Testing a local energy checked on a grid for a Coulomb-plus-quadratic potential in three dimensions

(a) A particle in three dimensions has H = −∇² + V with V = 2r² − 2/r (ħ²/2m = 1). E₀ is its lowest energy. The ground state has no node, so work among radial states. Here ∇²ψ = ψ″ + 2ψ′/r, with weight r². Let C be the least value of Hξ/ξ at r = 1, 2 and 3, where ξ > 0 has −ξ′/ξ = 3r/2 − 1/2. Prove or refute the claim E₀ ≥ C.
(b) As in (a), with V = 2r² − 4/r and −ξ′/ξ = r.
(c) As in (a), with V = 2r² − 10/r and −ξ′/ξ = r.

Bounds are rounded outwards (lower ones down, upper ones up). Gaps and percentages come from the rounded numbers as printed.

(a) The local energy is 2r² − 2/r + (9/2 − 1/r) − (9r²/4 − 3r/2 + 1/4) = −r²/4 + 3r/2 + 17/4 − 3/r, with the values
  r = 1: −1/4 + 3/2 + 17/4 − 3 = 5/2
  r = 2: −1 + 3 + 17/4 − 3/2 = 19/4
  r = 3: −9/4 + 9/2 + 17/4 − 1 = 11/2
so C = 5/2 = 2.5. But at r = 1/2 it is −1/16 + 3/4 + 17/4 − 6 = −17/16, which is lower, so Barta's inequality with ξ does not give C.

The state ψ = e^(−a²r²/2) has ⟨rⁿ⁺²⟩/⟨rⁿ⟩ = (n + 3)/(2a²) and ⟨r⟩ = 2/(√π·a), and kinetic energy 3a²/2. So ⟨H⟩ = 3a²/2 + 3/a² − 4a/√π, which has a minimum near a = 1.43, and a = 3/2 gives E₀ ≤ 27/8 + 4/3 − 6/√π = 113/24 − 6/√π < 1.324. That is less than C, so the claim is false.

A valid lower bound. For real W(r), integrating ‖ψ′ + Wψ‖² by parts gives H = A†A + U, with A = d/dr + W and U = V + div W − W², where div W = W′ + 2W/r (it is enough to treat ψ that vanish near r = 0). As A†A ≥ 0, E₀ ≥ inf U, and a number lies under U if the difference can be written with no negative term. With W = kr + b + a/r, U = (2 − k²)r² − 2bkr − 2ak − b² + 3k + (−2ab + 2b − 2)/r + (a − a²)/r², and inf U is largest near a = 0.0279, b = 0.856 and k = 1.08. For W = 11r/10 + 17/20 + 3/(100r),
  div W = 33/10 + 17/(10r) + 3/(100r²) and W² = 121r²/100 + 187r/100 + 1577/2000 + 51/(1000r) + 9/(10000r²)
  U = 79r²/100 − 187r/100 + 5023/2000 − 351/(1000r) + 291/(10000r²)
  r²(U − 277/250) = 79r⁴/100 − 187r³/100 + 2807r²/2000 − 351r/1000 + 291/10000 = (r − 1)²[(79/100)(r − 29/158)² + 797/632000] + (9/1600)(r − 7/15)² ≥ 0
so E₀ ≥ 277/250 = 1.108.

So 1.108 ≤ E₀ ≤ 1.324, a gap of 6.7% of the kinetic energy (3.21). Numerically (uncertified) E₀ ≈ 1.1875. On the same scale the lower bound misses it by 2.5%, and the upper by 4.3%. C = 2.5 lies above the numerical E₀ by 41% of that scale.

(b) The local energy is 2r² − 4/r + 3 − r² = r² + 3 − 4/r, with the values
  r = 1: 1 + 3 − 4 = 0
  r = 2: 4 + 3 − 2 = 5
  r = 3: 9 + 3 − 4/3 = 32/3
so C = 0. But at r = 1/2 it is 1/4 + 3 − 8 = −19/4, which is lower, so Barta's inequality with ξ does not give C.

The state ψ = e^(−ar) has ⟨rⁿ⁺¹⟩/⟨rⁿ⟩ = (n + 3)/(2a), and kinetic energy a². So ⟨H⟩ = a² + 6/a² − 4a, which has a minimum near a = 2.42, and a = 5/2 gives E₀ ≤ 25/4 + 24/25 − 10 = −279/100 = −2.79. That is less than C, so the claim is false.

A valid lower bound. With W = kr + b + a/r, U = (2 − k²)r² − 2bkr − 2ak − b² + 3k + (−2ab + 2b − 4)/r + (a − a²)/r², and inf U is largest near a = 0.0137, b = 1.90 and k = 0.682. For W = 2r/3 + 23/12 + 1/(75r),
  div W = 2 + 23/(6r) + 1/(75r²) and W² = 4r²/9 + 23r/9 + 13289/3600 + 23/(450r) + 1/(5625r²)
  U = 14r²/9 − 23r/9 − 6089/3600 − 49/(225r) + 74/(5625r²)
  r²(U + 3607/1200) = 14r⁴/9 − 23r³/9 + 1183r²/900 − 49r/225 + 74/5625 = (r − 7/10)²[(14/9)(r − 17/140)² + 1/2520] + 31/18000 ≥ 0
so E₀ ≥ −3607/1200 > −3.006.

So −3.006 ≤ E₀ ≤ −2.790, a gap of 3.8% of the kinetic energy (5.65). Numerically (uncertified) E₀ ≈ −2.8861. On the same scale the lower bound misses it by 2.1%, and the upper by 1.7%. C = 0 lies above the numerical E₀ by 51% of that scale.

(c) The local energy is 2r² − 10/r + 3 − r² = r² + 3 − 10/r, with the values
  r = 1: 1 + 3 − 10 = −6
  r = 2: 4 + 3 − 5 = 2
  r = 3: 9 + 3 − 10/3 = 26/3
so C = −6. But at r = 1/4 it is 1/16 + 3 − 40 = −591/16, which is lower, so Barta's inequality with ξ does not give C.

The state ψ = e^(−ar) has ⟨rⁿ⁺¹⟩/⟨rⁿ⟩ = (n + 3)/(2a), and kinetic energy a². So ⟨H⟩ = a² + 6/a² − 10a, which has a minimum near a = 5.05, and a = 5 gives E₀ ≤ 25 + 6/25 − 50 = −619/25 = −24.76. That is less than C, so the claim is false.

A valid lower bound. With W = br + a, U = (2 − b²)r² − 2abr + 3b − a² + (2a − 10)/r, and inf U is largest near a = 5.00 and b = 0.118. For W = r/8 + 5,
  div W = 3/8 + 10/r and W² = r²/64 + 5r/4 + 25
  U = 127r²/64 − 5r/4 − 197/8
  U + 993/40 = 127r²/64 − 5r/4 + 1/5 = (125/64)(r − 8/25)² + r²/32 ≥ 0
so E₀ ≥ −993/40 = −24.825.

So −24.825 ≤ E₀ ≤ −24.760, a gap of 0.25% of the kinetic energy (25.5). Numerically (uncertified) E₀ ≈ −24.7639. On the same scale the lower bound misses it by 0.24%, and the upper by 0.015%. C = −6 lies above the numerical E₀ by 74% of that scale.